Cluster expansion of a lattice gas on the chain: how to share the energy among clusters

The infinite chain has a site at every integer x, and R is the distance between two sites. Each site has an occupation n = 0 or 1, and H = Σ V nᵢnⱼ + Σ W nᵢnⱼnₖ − Σ μ nᵢ, counting each pair once, with couplings labelled by symmetry class. W₁ acts on every image of the straight row 0, 1, 2 (1 per site). W₂ acts on every image of the straight row 0, 1, 3 (2 per site).

class | R² | example | pairs per site
1 | 1 | 0 to 1 | 1
3 | 9 | 0 to 3 | 1

Bound the ground-state energy per site, E₀, for (V₁, V₃, W₁, W₂, μ) = (8, −1, −2, 1, 3), (5, −2, 2, 1, 12) and (−3, 1, 1, 1, 2).

Lower bounds given as decimals are rounded down. Gaps come from the printed bounds.

With spatial averages θ = ⟨n⟩, P = ⟨nᵢnⱼ⟩ and T = ⟨nᵢnⱼnₖ⟩, the energy per site is E = V₁P₁ + V₃P₃ + W₁T₁ + 2W₂T₂ − μθ. If a cluster's energy ε averages to E over its symmetry images, then E₀ ≥ min ε. Equal shares divide each coefficient by the number of such terms in the cluster. Optimized shares, from a linear program, move weight between terms that are congruent under the lattice's symmetries. Consistent marginals also allow differences of congruent products that are not in H, which average to zero too. Every bound is checked exactly on all states. The clusters need not be nested, and a site's letter also stands for its value.

sites | cluster | terms in θ, P₁, P₃, T₁, T₂ | states up to symmetry
4 | a at −1, b at 0, c at 1, d at 2 | 4, 3, 1, 2, 2 | 10
5 | a at −1, b at 0, c at 1, d at 2, e at 3 | 5, 4, 2, 3, 4 | 20
7 | a at −2, b at −1, c at 0, d at 1, e at 2, f at 3, g at 4 | 7, 6, 4, 5, 8 | 72
8 | a at −3, b at −2, c at −1, d at 0, e at 1, f at 2, g at 3, k at 4 | 8, 7, 5, 6, 10 | 136
11 | a at −4, b at −3, c at −2, d at −1, e at 0, f at 1, g at 2, k at 3, l at 4, m at 5, o at 6 | 11, 10, 8, 9, 16 | 1056

The 4-site cluster can be checked by hand. The table below lists its states up to symmetry, with their sums of the terms in θ, P₁, P₃, T₁, T₂, and their energies.
For (8, −1, −2, 1, 3), equal shares for (θ, P₁, P₃, T₁, T₂) are (−3/4, 8/3, −1, −1, 1), which gives ε₁ ≥ −5/2. Adding (1/2)(a + d) − (1/2)(b + c), which averages to 0, gives ε₁′ ≥ −3/2.
For (5, −2, 2, 1, 12), equal shares are (−3, 5/3, −2, 1, 1), which gives ε₂ ≥ −25/3. Adding (4/3)(a + d) − (4/3)(b + c), which averages to 0, gives ε₂′ ≥ −7.
For (−3, 1, 1, 1, 2), equal shares are (−1/2, −1, 1, 1/2, 1), which gives ε₃ ≥ −3. Adding −(a + d) + (b + c), which averages to 0, gives ε₃′ ≥ −2.

abcd | sums of its terms | 12ε₁ | 12ε₁′ | 3ε₂ | 3ε₂′ | 2ε₃ | 2ε₃′
0000 | 0, 0, 0, 0, 0 | 0 | 0 | 0 | 0 | 0 | 0
0001 | 1, 0, 0, 0, 0 | −9 | −3 | −9 | −5 | −1 | −3
0010 | 1, 0, 0, 0, 0 | −9 | −15 | −9 | −13 | −1 | 1
0011 | 2, 1, 0, 0, 0 | 14 | 14 | −13 | −13 | −4 | −4
0101 | 2, 0, 0, 0, 0 | −18 | −18 | −18 | −18 | −2 | −2
0110 | 2, 1, 0, 0, 0 | 14 | 2 | −13 | −21 | −4 | 0
0111 | 3, 2, 0, 1, 0 | 25 | 19 | −14 | −18 | −6 | −4
1001 | 2, 0, 1, 0, 0 | −30 | −18 | −24 | −16 | 0 | −4
1011 | 3, 1, 1, 0, 1 | 5 | 11 | −25 | −21 | −1 | −3
1111 | 4, 3, 1, 2, 2 | 48 | 48 | −15 | −15 | −2 | −2

For (8, −1, −2, 1, 3), take particles only where x ≡ 0 mod 2 (2-site cell). Its moments (θ, P₁, P₃, T₁, T₂) are (1/2, 0, 0, 0, 0), so E₀ ≤ −3/2. The table gives a lowest state of each cluster under equal shares, and its lower bounds. Gaps, in brackets, are relative to the ordering energy (a uniformly random configuration’s energy minus this one’s), 1/4 + 3/2 = 7/4. Consistent marginals gain nothing over optimized shares on these clusters.

sites | lowest state | equal | optimized
4 | 1001 | −5/2 (57%) | −3/2
5 | 10101 | −9/5 (17%) | −3/2
7 | 1001001 | −25/14 (16%) | −3/2
8 | 10010101 | −17/10 (11%) | −3/2
11 | 10101010101 | −18/11 (7.8%) | −3/2

So E₀ = −3/2. On 4 sites equal shares pick 1001, which, averaged over the cluster's symmetries, gives ⟨b⟩ = 0 but ⟨a⟩ = 1, although these are congruent.

For (5, −2, 2, 1, 12), take vacancies only where x ≡ 0 mod 3 (3-site cell). Its moments are (2/3, 1/3, 2/3, 0, 1/3), so E₀ ≤ −7. Gaps, in brackets, are relative to the ordering energy, −19/4 + 7 = 9/4. Consistent marginals gain nothing over optimized shares on these clusters.

sites | lowest state | equal | optimized
4 | 1011 | −25/3 (59%) | −7
5 | 11011 | −81/10 (49%) | −7
7 | 1011011 | −643/84 (29%) | −7
8 | 11011011 | −268/35 (29%) | −7
11 | 11011011011 | −329/44 (21%) | −7

So E₀ = −7.

For (−3, 1, 1, 1, 2), take vacancies only where x ≡ 0, 1 mod 5 (5-site cell). Its moments are (3/5, 2/5, 1/5, 1/5, 0), so E₀ ≤ −2. Gaps, in brackets, are relative to the ordering energy, −9/8 + 2 = 7/8. Consistent marginals gain nothing over optimized shares on these clusters.

sites | lowest state | equal | optimized
4 | 0111 | −3 (114%) | −2
5 | 00111 | −71/30 (42%) | −2
7 | 1100111 | −347/140 (55%) | −2
8 | 11100111 | −2.681 (78%) | −2
11 | 11001100111 | −2.112 (13%) | −2

So E₀ = −2.

The linear programs for the two largest clusters took 0.07 s on 8 sites and 0.9 s on 11 sites.